Bosons with pair hopping on the tetragonal lattice at filling 1/2

Each site of the infinite tetragonal lattice (square layers directly above one another) holds any number of bosons, n = b†b. A site has 4 in-plane bonds and 2 interlayer bonds.
H = −Σ_in-plane K_ij − ½ Σ_interlayer K_ij + Σ u_i, with K_ij = b_i†b_j + ½b_i†²b_j² + h.c. and u = 6n(n − 1).
Bound e, the lowest energy per site at mean density ⟨n⟩ = 1/2.

Bounds and percentage ranges are rounded outwards (lower ends down, upper ends up). Gaps and other percentages come from the printed numbers.

Anderson's bound writes H as a sum of overlapping cluster Hamiltonians h, each at least its lowest level. A chemical potential handles the density: replacing u by v = u + 2.1n shifts e by 1.05. Each h conserves N = Σ n, so small N can be diagonalized (levels at or near the minimum are rounded down, to certified floors). For the tail of large N, h is bounded by a sum of one-site floors, since K_ij ≤ κ_i + κ_j with κ = ½n + ½n².
An in-plane bond has h = −K₁₂ + 0.2(v₁ + v₂). On |1, 1⟩, |2, 0⟩ (symmetrized) it is [0.84, −2; −2, 2.24]. For N = 0…2 the lowest levels are 0, −0.5801, −0.579. For whole n the floor is 0.7n² − 1.28n ≥ 0.7n − 1.28 on each end, so h ≥ 0.7N − 2.56, which is at least −0.46 from N = 3 on.
An interlayer bond has 1/2 times the h of an in-plane bond.
So e ≥ −1.05 + 2 × (−0.5801) − 0.2901 ≥ −2.501.

For the star of bonds around a site, let h be 0.53u + 1.44n at the centre, plus the mean of 0.38u + 1.14n − 2K over its 4 in-plane neighbours, plus the mean of 0.09u + 0.26n − 0.5K over its 2 interlayer neighbours. For N = 0…7 the lowest levels are 0, −0.361, −0.556, −0.6437, −0.6446, −0.559, −0.376, −0.082, and none is below 0.323 from there to N = 11. For whole n the floor is 1.93n² − 2.99n ≥ 0.42n − 1.48 on the centre, 0.32n² − 0.535n ≥ 0.42n − 0.635 on each of 4 tips and 0.145n² − 0.265n ≥ 0.42n − 0.79 on each of 2 tips, so h ≥ 0.42N − 5.6, which is at least −0.56 from N = 12 on. The stars add up to H with u replaced by u + 2.84n, so e ≥ −1.42 − 0.6446 ≥ −2.065.

Trial states bound e from above. The best Gutzwiller product of one-site states that was found has probabilities P(0), P(1), … ≈ 0.550, 0.403, 0.044, 0.003, <0.001, … with |⟨b⟩| = 0.68. From its unrounded amplitudes, on-site energy 0.6378 and hopping −2.5507 give e ≤ −1.912. Products of clusters of 2 sites, holding 1/4 of the in-plane bonds, give −1.918. Those of 4 sites, holding 1/2 of the in-plane bonds, give −1.925.

In the table, a cluster's bonds first have equal weights within a class, each with its share of its ends. Then each u, n and bond gets its own weight. The chemical potential is optimized for every entry. Sectors up to the listed N are certified one by one, on symmetric states, which hold the lowest level by Perron–Frobenius. Gaps from the reweighted bounds to −1.925 are relative to T = 2.54, the size of the hopping energy in the cluster product.
clusters | sites | N ≤ | states in the largest sector | e ≥ (equal) | e ≥ (reweighted) | gap | seconds
bonds | 2, 2 | 24 | 13 | −2.501 | −2.501 | 23% | 0.2
4-rings | 4, 4 | 6 | 24 | −2.208 | −2.207 | 11% | 0.1
stars | 7 | 12 | 1197 | −2.066 | −2.065 | 5.5% | 0.9

For the stars, leaving the weights of n or of u unoptimized gives −2.065 or −2.065. With all weights free, also making equivalent sites agree on every P(n) up to n = 4 adds nothing visible. At the reweighted optimum (−2.065) the 7-site cluster has N = 3 and 4 with weights 0.50 and 0.50, and P(n) ≈ 0.539, 0.423, 0.037, 0.001, <0.001, … on a site of degree 6, against 0.548, 0.407, 0.042, 0.003, <0.001, … in the cluster product. Thus −2.065 ≤ e ≤ −1.925, and the Gutzwiller bound is too high by 0.51% to 6.1% of T.

With the hopping scaled by s, using reweighted stars:
s | e ≥ | Gutzwiller e ≤ | its largest |⟨b⟩|
1/4 | −0.407 | −0.348 | 0.56
1/2 | −0.893 | −0.781 | 0.61
3/4 | −1.451 | −1.307 | 0.65
5/4 | −2.719 | −2.576 | 0.69
As e is concave in s, the true hopping energy at s = 1 is at least (−2.719 + 1.925)/0.25 = −3.176 and at most (−1.925 + 0.893)/0.5 = −2.064.